The one-dimensional exponential model of [Li–H]⁺

Three electrons on a continuous line repel by w(r) = exp(−r/2), in atomic units. Fixed nuclei of charges 3 and 1 at x = −2.5 and 2.5 attract each with v(x) = −3 exp(−|x + 2.5|/2) − exp(−|x − 2.5|/2). E is the lowest doublet, and E′ the second doublet. Nuclear repulsion is not included.

Bounds, including those on v and orbital energies, are rounded outwards (lower ones down, upper ones up). Gaps come from the printed numbers.

Cutting the line at ±15 with Neumann conditions can only lower E, and v ≥ −0.006 outside. With one, two or three electrons out there, their repulsion dropped and the rest bounded as below, the energy is at least −3.635 − 0.006 = −3.641, −2.160 − 2 × 0.006 = −2.172 or −3 × 0.006 = −0.018. So a lower bound for |x| < 15 holds on the whole line, up to −3.641.

At the nuclei, v(−2.5) = −3 − exp(−2.5) = −3.082 and v(2.5) = −3 exp(−2.5) − 1 = −1.246. Inside the cuts, orbitals 1 to 5 have energies of at least −2.160, −1.209, −0.901, −0.665, −0.369. Dropping w gives E ≥ −2 × 2.160 − 1.209 = −5.529.

A preliminary trial state gives E ≤ −4.29. Bazley's inequality w ≥ P[P(w + c)⁻¹P]⁻¹P − c holds for any projection P and shift c > 0. If P keeps the orbital products with energy under the cutoff −4.29 + 3c, all others stay at or above −4.29, and a finite matrix gives the bound. Projected singly, the pairs in the orbitals (1,1,2), even or odd under exchange, would trade means for harmonic means:
pair | number | ⟨w⟩ | 1/⟨1/(w + 0.05)⟩ − 0.05
(1,1) even | 1 | 0.704 | 0.646
(1,2) odd | 1.5 | 0.496 − 0.080 ≈ 0.416 | 0.347
(1,2) even | 0.5 | 0.496 + 0.080 ≈ 0.576 | 0.459
First order is about −5.529 + 0.704 + 1.5 × 0.416 + 0.5 × 0.576 ≈ −3.913. The cutoff −4.14 keeps 13 doublets and gives −4.341. The best trial state's main configurations in the first eight orbitals have these uncertified weights.
orbitals | energy | in that matrix's lowest state | in the best trial state
(1,1,3) | −2 × 2.160 − 0.901 = −5.221 | 0.6882 | 0.6777
(1,1,2) | −2 × 2.160 − 1.209 = −5.529 | 0.1594 | 0.1545
(1,1,4) | −2 × 2.160 − 0.665 = −4.985 | 0.1391 | 0.1431
(1,1,5) | −2 × 2.160 − 0.369 = −4.689 | 0.0099 | 0.0099
(1,2,3) | −2.160 − 1.209 − 0.901 = −4.270 | 0.0025 | 0.0039
(1,3,4) | −2.160 − 0.901 − 0.665 = −3.726 | left out | 0.0039
(2,2,3) | −2 × 1.209 − 0.901 = −3.319 | left out | 0.0019
all others | – | 0.0009 | 0.0051

Rayleigh–Ritz with walls at ±15 gives upper bounds, and gaps are relative to w's effect, 1.23.
c | cutoff | Neumann states | lower | upper | gap | time
0.05 | −4.14 | 13 | −4.341 | −4.281 | 4.9% | 50 ms
0.3 | −3.39 | 32 | −4.313 | −4.288 | 2.0% | 60 ms
0.7 | −2.19 | 154 | −4.3014 | −4.2955 | 0.48% | 90 ms
1 | −1.29 | 395 | −4.2995 | −4.2963 | 0.26% | 0.22 s
1.5 | 0.21 | 1307 | −4.2983 | −4.2968 | 0.12% | 1.4 s
So −4.2983 ≤ E ≤ −4.2968. Removing electrons in turn (the least spin is lowest, by Lieb–Mattis) leaves [Li–H]²⁺ in [−3.63397, −3.63385], costing 0.66283 to 0.66445, then [Li–H]³⁺ in [−2.15958, −2.15956], costing 1.47427 to 1.47441.

The same method encloses the other state.
state | bound without w (inside the cuts) | main orbitals and weight | lower | upper | minus E
second doublet | −5.221 | (1,1,2), 63% | −3.9861 | −3.9845 | [0.3107, 0.3138]

Moving the two nuclei gives:
distance | nuclear repulsion | that plus E | E′ − E
4 | 3w(4) = 0.4060 | [−4.0587, −4.0556] | [0.3494, 0.3557]
4.5 | 3w(4.5) = 0.3162 | [−4.0571, −4.0539] | [0.3256, 0.3321]
5 | 3w(5) = 0.24625 | [−4.0521, −4.0505] | [0.3107, 0.3138]
5.5 | 3w(5.5) = 0.1918 | [−4.0492, −4.0460] | [0.3000, 0.3065]
6.5 | 3w(6.5) = 0.1163 | [−4.0432, −4.0399] | [0.3003, 0.3069]